An angle-dependent inverse-square term in two dimensions

(a) In polar coordinates in two dimensions, let K = −∇² + 4r² + V(θ)/r² with V = 3 + 2 cos 2θ − (1/5) cos 3θ (ħ²/2m = 1). Decide whether K is bounded below, and if so enclose its lowest energy E₀.
(b) As in (a), with V = 3 + 2 cos 2θ − cos 3θ.

Bounds are rounded outwards (lower ones down, upper ones up). Gaps and percentages come from the rounded numbers as printed.

(a) Let Λ be the lowest level of the angular operator H = −d²/dθ² + V. The radial problem has Λ/r², so by Hardy's inequality K is bounded below if Λ > 0, and not if Λ < 0. The ground state of H has no node, so work among states even in θ. With c = cos θ ∈ [−1, 1], V = −4c³/5 + 4c² + 3c/5 + 1.

For real W(θ), integrating ‖ψ′ + Wψ‖² by parts gives H = A†A + U, with A = d/dθ + W and U = V + W′ − W². As A†A ≥ 0, Λ ≥ inf U, and a number lies under U if the difference can be written with no negative term. With W = (bc + a) sin θ, U = b²c⁴ + (2ab − 4/5)c³ + (a² − b² + 2b + 4)c² + (−2ab + a + 3/5)c − a² − b + 1, and inf U is largest near a = −0.126 and b = −1.46. For W = (−3c/2 − 1/8) sin θ,
  W′ = −3c² − c/8 + 3/2 and W² = −9c⁴/4 − 3c³/8 + 143c²/64 + 3c/8 + 1/64
  U = 9c⁴/4 − 17c³/40 − 79c²/64 + c/10 + 159/64
  U − 91/40 = (c − 7/12)²[(9/4)(c + 22/45)² + 13/450] + (c/80 + 143/8640) ≥ 0
so Λ ≥ 91/40 = 2.275.

Take ψ = 1 − 2c²/3, so that ψ′ = (4c/3) sin θ. Averaging over the normalized measure, ⟨cⁿ⁺²⟩/⟨cⁿ⟩ = (n + 1)/(n + 2) and odd moments vanish, so ⟨c²⟩ = 1/2, ⟨c⁴⟩ = 3/8 and ⟨c⁶⟩ = 5/16. Then
  norm = ⟨4c⁴/9 − 4c²/3 + 1⟩ = 1/6 − 2/3 + 1 = 1/2
  kinetic = ⟨−16c⁴/9 + 16c²/9⟩ = −2/3 + 8/9 = 2/9
  potential = ⟨−16c⁷/45 + 16c⁶/9 + 4c⁵/3 − 44c⁴/9 − 8c³/5 + 8c²/3 + 3c/5 + 1⟩ = 5/9 − 11/6 + 4/3 + 1 = 19/18
and Λ ≤ (2/9 + 19/18)/(1/2) = 23/9 < 2.556.

So K is bounded below. Its Friedrichs extension has E₀ = 4(1 + √Λ), which increases with Λ: E₀ ≥ 4(1 + √(91/40)) = 4 + √910/5 > 10.033 and E₀ ≤ 4(1 + √(23/9)) = 4 + 4√23/3 < 10.395.

So 10.033 ≤ E₀ ≤ 10.395, a gap of 3.5% of E₀ itself. Numerically (uncertified) E₀ ≈ 10.3776. On the same scale the lower bound misses it by 3.3%, and the upper by 0.17%.

(b) With c = cos θ ∈ [−1, 1], V = −4c³ + 4c² + 3c + 1.

With W = (kc² + bc + a) sin θ, U = k²c⁶ + 2bkc⁵ + (2ak + b² − k²)c⁴ + (2ab − 2bk + 3k − 4)c³ + (a² − 2ak − b² + 2b + 4)c² + (−2ab + a − 2k + 3)c − a² − b + 1, and inf U is largest near a = −0.445, b = −1.55 and k = 0.747. For W = (4c²/5 − 7c/5 − 2/5) sin θ,
  W′ = 12c³/5 − 14c²/5 − 2c + 7/5 and W² = −16c⁶/25 + 56c⁵/25 − 17c⁴/25 − 84c³/25 + 29c²/25 + 28c/25 + 4/25
  U = 16c⁶/25 − 56c⁵/25 + 17c⁴/25 + 44c³/25 + c²/25 − 3c/25 + 56/25
  U − 177/80 = (c + 1/2)²[(c − 1/6)²[(1 − c)(152/75 − 16c/25) + 7/15] + (11/270 − 2c/135)] ≥ 0
so Λ ≥ 177/80 > 2.21.

Take ψ = 1 − c²/2, so that ψ′ = c sin θ. Averaging over the normalized measure, ⟨cⁿ⁺²⟩/⟨cⁿ⟩ = (n + 1)/(n + 2) and odd moments vanish, so ⟨c²⟩ = 1/2, ⟨c⁴⟩ = 3/8 and ⟨c⁶⟩ = 5/16. Then
  norm = ⟨c⁴/4 − c² + 1⟩ = 3/32 − 1/2 + 1 = 19/32
  kinetic = ⟨−c⁴ + c²⟩ = −3/8 + 1/2 = 1/8
  potential = ⟨−c⁷ + c⁶ + 19c⁵/4 − 15c⁴/4 − 7c³ + 3c² + 3c + 1⟩ = 5/16 − 45/32 + 3/2 + 1 = 45/32
and Λ ≤ (1/8 + 45/32)/(19/32) = 49/19 < 2.58.

So K is bounded below. Its Friedrichs extension has E₀ = 4(1 + √Λ), which increases with Λ: E₀ ≥ 4(1 + √(177/80)) = 4 + √885/5 > 9.94 and E₀ ≤ 4(1 + √(49/19)) = 4 + 28√19/19 < 10.43.

So 9.94 ≤ E₀ ≤ 10.43, a gap of 4.8% of E₀ itself. Numerically (uncertified) E₀ ≈ 10.294. On the same scale the lower bound misses it by 3.4%, and the upper by 1.3%.